Orientation of IBO in 15 kV/cm

Treat IBO as a rigid linear rotor with B = 2.807 GHz. A static field of 15 kV/cm acts on its dipole of 3.42 D (B3LYP/def2-TZVPPD). The coupling is 0.5034 GHz per D·kV/cm. In units of B, rounded, with constants dropped and nuclear spin ignored,

H = J² − 9.2 cos θ,

where θ is the angle between axis and field. The angular momentum J has projection M = 0 on the field. Bound the lowest energy E in this sector, and its ⟨cos θ⟩. All claims are about this model, not about experiment.

Bounds, including derived ones and the tabulated min U and max U, are rounded outwards (lower ones down, upper ones up). Slacks come from the printed numbers.

Put c = cos θ and write the state's θ dependence as f(c). Then H takes f to −(1 − c²)f″ + 2cf′ + (−9.2c)f. Dropping the derivatives gives E ≥ −9.20, from c = 1. The field-free state f = 1 has ⟨c⟩ = 0 and ⟨c²⟩ = 1/3, so E ≤ 0.000.

For f = exp(∫W dc) the local energy is

U = −9.2c + 2cW − (1 − c²)(W′ + W²),

and Barta's inequalities put E between its least and greatest values on [−1, 1]. The least is concave in W, so finding a good polynomial W is a convex problem.

W = 1.9 gives U = −3.61 − 5.4c + 3.61c², with minimum −5.629 at c = 0.75.

W = 2.315 − 0.446c gives U ≈ −4.91323 − 2.50502c + 3.82231c² − 2.06498c³ + 0.19892c⁴, with minima −5.4607 at c = 0.58 and −5.4620 at c = 1.

W = 2.4787 − 0.793c + 0.1993c² gives U ≈ −5.350954 − 0.709982c + 2.148095c² − 2.817928c³ + 1.577138c⁴ − 0.31609c⁵ + 0.03972c⁶, with minima −5.43508 at c = 0.34 and −5.43516 at c = 0.88.

In the table, Ritz's upper bound uses a polynomial f of one degree more than W. Degree 25 gives E ≤ −5.42863627, which is 5.43 below the field-free state's energy. Slack is the distance from min U up to that bound, relative to 5.43. The moments are those of the dual optimum, an uncertified distribution on the lowest points of U.

degree of W | min U | slack | max U | Ritz | ⟨c⟩ | ⟨c²⟩ | time
0 | −5.63 | 3.7% | 6 | −4.4 | 0.769 | 0.591 | 40 ms
1 | −5.462 | 0.61% | 3.7 | −5.30 | 0.765 | 0.628 | 50 ms
2 | −5.4352 | 0.12% | 2.3 | −5.4221 | 0.765 | 0.633 | 80 ms
3 | −5.4306 | 0.036% | 1.2 | −5.42847 | 0.765 | 0.634 | 100 ms
5 | −5.42890 | 0.0049% | −0.6 | −5.42863625 | 0.766 | 0.634 | 200 ms
7 | −5.428693 | 0.0010% | −2.1 | −5.42863627 | 0.766 | 0.634 | 300 ms
10 | −5.4286450 | 0.00016% | −3.8 | −5.42863627 | 0.766 | 0.634 | 600 ms

The state of degree 25 has ⟨c⟩ = 0.766 and ⟨c²⟩ = 0.635. Altogether −5.4286450 ≤ E ≤ −5.42863627, or about −15.24 GHz for IBO. Barta's lower bound is closer than Ritz's upper one at degree 0 and 1. The constant W = 9.2/2 would make U flat, and the bound exact, if the cos²θ coupling were W² ≈ 21.2 in place of 0.

E is concave in the coupling x = 9.2 of cos θ, with slope −⟨cos θ⟩. Lower bounds on either side (each from its own W), with the Ritz bound at x (rounded up), therefore enclose the slope. W of degree 0 gives E ≥ −3.39 at x = 6.2 and E ≥ −7.99 at 12.2, so (−3.39 + 5.42)/3 ≤ ⟨cos θ⟩ ≤ (−5.42 + 7.99)/3, or 0.67 ≤ ⟨cos θ⟩ ≤ 0.86. W of degree 1 gives E ≥ −3.24 at x = 6.2 and E ≥ −7.81 at 12.2, so (−3.24 + 5.42)/3 ≤ ⟨cos θ⟩ ≤ (−5.42 + 7.81)/3, or 0.726 ≤ ⟨cos θ⟩ ≤ 0.797. W of degree 10 gives E ≥ −5.405684 at x = 9.17 and E ≥ −5.451619 at 9.23, so (−5.405684 + 5.428636)/0.03 ≤ ⟨cos θ⟩ ≤ (−5.428636 + 5.451619)/0.03, or 0.7650 ≤ ⟨cos θ⟩ ≤ 0.7661. The mean dipole of IBO along the field is between 2.6163 and 2.6201 D.

Gaps and ratios use the printed bounds unless stated. Intermediate decimals and uncertified values are each rounded from full precision. The final lower bound is the table's at degree 10.